Closed walks for free fermions on an infinite decorated chain of three sites per cell

Each site has one fermion mode, and the number of particles is free. H is the sum of h over all shifts of the site numbers by multiples of 3. Enclose the ground-state energy per cell, e₀, for
  (a) h = (−c₁†c₂ − c₁†c₃ − 2c₁†c₅ − c₂†c₅ − c₃†c₄ + h.c.)
  (b) h = (c₁†c₂ − 2c₁†c₃ + c₁†c₅ + c₂†c₅ − c₃†c₄ + h.c.)
  (c) h = (−c₁†c₂ − c₁†c₃ − c₁†c₅ + c₂†c₅ − c₃†c₄ + h.c.)

Bounds, including intermediate ones, are rounded outwards (lower ones down, upper ones up). Percentages come from the rounded numbers as printed.

(a) Let T be the one-particle matrix, with traces per cell. Filling its negative levels gives e₀ = (tr T − S)/2, with S = tr |T|. S is bounded through the traces of powers of T, which are sums over closed walks. Here tr T = 0. Applied to each site's unit vector, T, T² and T³ give the nonzero amplitudes (with × marking repeats)
  site 1: {−2, −1 ×3}, {1 ×2, 2 ×2, 3 ×2, 7}, {−21, −15, −10 ×2, −7, −5 ×3, −4, −3 ×2, −2 ×3, −1}
  site 2: {−2, −1 ×3}, {1 ×5, 2 ×5, 3, 7}, {−21, −15, −13 ×2, −8, −7, −5, −4 ×2, −3 ×3, −2 ×2, −1 ×4}
  site 3: {−1 ×2}, {1 ×3, 2 ×2, 3}, {−10 ×2, −3 ×5, −2, −1}
Their squared norms add up to tr T² = 7 + 7 + 2 = 16, tr T⁴ = 77 + 83 + 20 = 180 and tr T⁶ = 1037 + 1213 + 250 = 2500. By Hölder's inequality, √((tr T²)³/tr T⁴) ≤ S ≤ √(n tr T²) for n sites. That is √(16³/180) ≤ S ≤ √(3·16), or 4.7702 ≤ S ≤ 6.9283.

By the rows' sums of absolute values, every level has a size x between 0 and 5. Sum over the levels a polynomial that is nonnegative there, and whose only odd power is x:
  (x − 2)²(5 − x)(x + 9) = −x⁴ + 57x² − 196x + 180, so S ≤ (−180 + 57·16 + 180·3)/196 = 318/49 ≤ 6.4898
  (x² − 5x + 5)²(x² + 10x + 30) = x⁶ − 35x⁴ + 575x² − 1250x + 750, so S ≤ (2500 − 35·180 + 575·16 + 750·3)/1250 = 6.12
  x(x − 3)²(5 − x)(11x² + 121x + 384) = −11x⁶ + 518x⁴ − 9531x² + 17280x, so S ≥ (11·2500 − 518·180 + 9531·16)/17280 ≥ 5.0206
Finally, e₀ = −S/2.

Hence −3.06 ≤ e₀ ≤ −2.5103, a gap of 22% of the upper bound's depth below the spectrum's mean (at 0). A grid of wavevectors gives −2.770 (uncertified).

(b) Here tr T = 0. Applied to each site's unit vector, T, T² and T³ give the nonzero amplitudes
  site 1: {−2, −1, 1 ×2}, {1 ×4, 3 ×2, 7}, {−17, −13, −6, −3, 1 ×4, 2 ×3, 4 ×2, 12 ×2}
  site 2: {1 ×4}, {−3, −2, −1, 1 ×8, 4}, {−3 ×3, −2, −1, 1 ×4, 2 ×2, 4 ×3, 7 ×2, 12 ×2}
  site 3: {−2, −1}, {−3, −2, −1, 2 ×2, 5}, {−17, −13, −6, −3 ×4, −2, −1}
So tr T² = 7 + 4 + 5 = 16, tr T⁴ = 71 + 38 + 47 = 156 and tr T⁶ = 839 + 478 + 535 = 1852. By Hölder's inequality, √(16³/156) ≤ S ≤ √(3·16), or 5.1241 ≤ S ≤ 6.9283.

Now x ≤ 5:
  (x − 2)²(5 − x)(x + 9) = −x⁴ + 57x² − 196x + 180, so S ≤ (−156 + 57·16 + 180·3)/196 = 324/49 ≤ 6.6123
  (x² − 5x + 5)²(x² + 10x + 30) = x⁶ − 35x⁴ + 575x² − 1250x + 750, so S ≤ (1852 − 35·156 + 575·16 + 750·3)/1250 = 6.2736
  x(x − 3)²(5 − x)(11x² + 121x + 384) = −11x⁶ + 518x⁴ − 9531x² + 17280x, so S ≥ (11·1852 − 518·156 + 9531·16)/17280 = 4603/864 ≥ 5.3275
Finally, e₀ = −S/2.

Hence −3.1368 ≤ e₀ ≤ −2.6637, a gap of 18% of the upper bound's depth below the spectrum's mean (at 0). A grid of wavevectors gives −3.030.

(c) Here tr T = 0. Applied to each site's unit vector, T, T² and T³ give the nonzero amplitudes
  site 1: {−1 ×4}, {−1 ×4, 2 ×2, 4}, {−8 ×2, −6 ×2, −3 ×2, −2 ×2, −1 ×2, 1 ×2, 2 ×3}
  site 2: {−1 ×2, 1 ×2}, {−1 ×4, 1 ×6, 2, 4}, {−8 ×2, −3 ×2, −1 ×2, 1 ×4, 2 ×5, 4, 7 ×2}
  site 3: {−1 ×2}, {1 ×4, 2 ×2}, {−6 ×2, −2 ×2, 1 ×2, 2 ×3}
So tr T² = 4 + 4 + 2 = 10, tr T⁴ = 28 + 30 + 12 = 70 and tr T⁶ = 242 + 286 + 94 = 622. By Hölder's inequality, √(10³/70) ≤ S ≤ √(3·10), or 3.7796 ≤ S ≤ 5.4773.

Now x ≤ 4:
  (2x − 3)²(4 − x)(x + 7) = −4x⁴ + 139x² − 363x + 252, so S ≤ (−4·70 + 139·10 + 252·3)/363 = 622/121 ≤ 5.1405
  (x² − 4x + 3)²(x² + 8x + 19) = x⁶ − 23x⁴ + 235x² − 384x + 171, so S ≤ (622 − 23·70 + 235·10 + 171·3)/384 = 625/128 ≤ 4.8829
  x(2x − 5)²(4 − x)(36x² + 324x + 845) = −144x⁶ + 4504x⁴ − 56325x² + 84500x, so S ≥ (144·622 − 4504·70 + 56325·10)/84500 ≥ 3.9945
Finally, e₀ = −S/2.

Hence −2.4415 ≤ e₀ ≤ −1.9972, a gap of 22% of the upper bound's depth below the spectrum's mean (at 0). A grid of wavevectors gives −2.263.